The dipole moment μ_z of [CH₂CHCHCHCHCHCH₂]⁺ from density matrices under an energy cap

C₇H₉⁺ is the planar all-trans zigzag CH₂–CH–CH–CH–CH–CH–CH₂, numbered 1 to 7 in that order. Its chain bonds lie in the yz plane at ±30° to +y, with the even atoms towards +z, and all its angles are 120°. Its bonds, and their symmetric copies, are C1–C2 = 1.36, C2–C3 = 1.43, C3–C4 = 1.40 and C–H = 1.09 Å. Ĥ is the Coulomb Hamiltonian of 6 π electrons (44 more are frozen) in 7 orbitals: π₁² π₂² π₃² of Hartree–Fock (RHF) in cc-pVDZ, and the 4 virtual π combinations closest to the STO-3G space. Its rounded integrals define a finite-basis problem, not the continuum one. Energies are in mEh, with totals counted from E(RHF) = −270.042 Eh. The Fock levels are π₁ −650 (27% on C4), π₂ −584 (26% each on C2 and C6), π₃ −491 (28% on C4), π₄ −110 (32% each on C3 and C5), π₅ 50, π₆ 163 (24% each on C2 and C6) and π₇ 228 (22% on C4). Percentages are uncertified weights of orbitals on atoms and, below, of vectors in excitations i → a of the RHF determinant (only the largest are listed).

ψ is the lowest of 254 ¹A₁ states (in C₂v), and A is the dipole moment μ_z, Σqz over all charges q, about the centre of nuclear charge (in D). Operators are projected on these states. Enclose ⟨A⟩ in ψ by semidefinite programs over the 353 elements of the one- and two-electron density matrices, given the electron number N, the spin S and an upper bound U on the energy. Bounds are rounded outwards. Widths are taken from the printed bounds; other table entries, intermediate steps and diagnostics use unrounded values.

The one-electron matrix of A has the rounded eigenvalues −2.03, −1.98, −1.82, 1.25, 1.3, 1.48, 1.55, and the frozen electrons add 0.98. Filling the unrounded ones from either end with 3 pairs gives A₋ = −10.7 ≤ A ≤ A₊ = 9.7. Shell by shell, RHF gives 0.9798 (frozen electrons) − 2×0.2709 (π₁) − 2×0.3740 (π₂) − 2×0.5332 (π₃) ≈ −1.376. Every state has ⟨O†O⟩ ≥ 0 for O ~ aa (D), a†a† (Q) and a†a (G), and ⟨O†O + OO†⟩ ≥ 0 for aaa (T1) and a†aa (T2). For O ~ a†a that keep its spin and spatial symmetry, the eigenstate ψ also obeys 9 Brillouin equations ⟨[Ĥ, O]⟩ = 0 (B) and, being the lowest, stability, ⟨[O†, [Ĥ, O]]⟩ ≥ 0 (St). So ⟨A⟩ lies between the extremes of A over all density matrices that pass these tests and have ⟨Ĥ⟩ ≤ U; no gap is needed. With U = −67.75, from full CI, verified dual solutions give these intervals, whose widths are in units of 0.489, the distance from RHF's −1.376 to the uncertified true −0.887:
conditions | largest block | seconds | energy ≥ | ⟨A⟩ | width
D and occupations ≤ 2 | 16 | 0.60 | −1193 | [−10.7, 9.6] | 42
DQ | 16 | 0.70 | −439 | [−3.8, 4.3] | 17
DQG | 25 | 1.4 | −80 | [−1.9, 0.4] | 4.7
DQG + B | 25 | 1.3 | −80 | [−1.13, −0.26] | 1.8
DQG + T1 + T2 | 172 | 32 | −67.95 | [−1.03, −0.73] | 0.61
DQG + T1 + T2 + B | 172 | 30 | −67.95 | [−0.94, −0.83] | 0.22

B removes 62% of the DQG width. It cannot raise the energy bound, since the relaxed set is closed under orbital rotations. T1 and T2 take the distance from that bound to U from 12.25 to 0.2, for which a square-root law predicts a width of 2.3×√(0.2/12.25) ≈ 0.29; it is 0.3. Keeping occupations between 0 and 2, DQG + B gives [−1.3, 0.4] without D, [−1.2, 0.0] without Q and [−1.9, 3.2] without G.

On states of this N and S, with the squares O†O sorted by O's spin, the DQG certificates read, with rounded multipliers, A + 1.9 ⪰ 0.0484(U − Ĥ) + squares, whose mean in ψ includes 39% from singlet D, 32% from singlet G and 18% from triplet G; and 0.4 − A ⪰ 0.0486(U − Ĥ) + squares, whose mean in ψ includes 42% from singlet D, 26% from singlet G and 16% from triplet G. DQG's extreme one-electron density matrices (uncertified) differ most in:
element | of A | at the minimum | in ψ | at the maximum
π₃–π₅ | 1.52 | −0.047 | 0.062 | 0.199
π₂–π₆ | 1.68 | −0.073 | 0.027 | 0.128
π₁–π₇ | 1.77 | −0.069 | 0.019 | 0.108
π₂–π₄ | 0.07 | −0.012 | −0.005 | 0.089
The minimum has |⟨[Ĥ, O]⟩| = 140 for the rotation of π₁ into π₇, and a violated doublet T2 condition, led by a†(π₅) a(π₄) a(π₃). The maximum has |⟨[Ĥ, O]⟩| = 140 for the rotation of π₁ into π₇, and a violated doublet T2 condition, led by a†(π₂) a(π₃) a(π₁).

Looser caps give these intervals, beside the extremes over genuine states under the same cap:
cap U | all ¹A₁ states (uncertified) | DQG | DQG + B | DQG + B + St
none | – | [−10.7, 9.7] | [−5.3, 6.9] | [−3.3, 4.6]
0 (RHF) | [−3.6, 1.9] | [−3.7, 2.3] | [−1.6, 0.8] | [−1.6, 0.8]
−63.9 (CISD) | [−1.5, −0.2] | [−2.1, 0.6] | [−1.2, −0.1] | [−1.2, −0.1]
−67.75 (full CI) | [−0.921, −0.853] | [−1.9, 0.4] | [−1.13, −0.26] | [−1.13, −0.26]

Under the RHF and CISD caps, DQG + B gives a narrower interval than perfect knowledge of which density matrices belong to states would. With no cap, B and St leave 39% of DQG's interval, and B alone 60%. The RHF value, −1.376, is first excluded by DQG + B, and DQG + T1 + T2 + B proves that correlation in this space raises ⟨A⟩ by 0.43 to 0.55 D. ⟨A⟩ is negative, as DQG + B is the first to prove.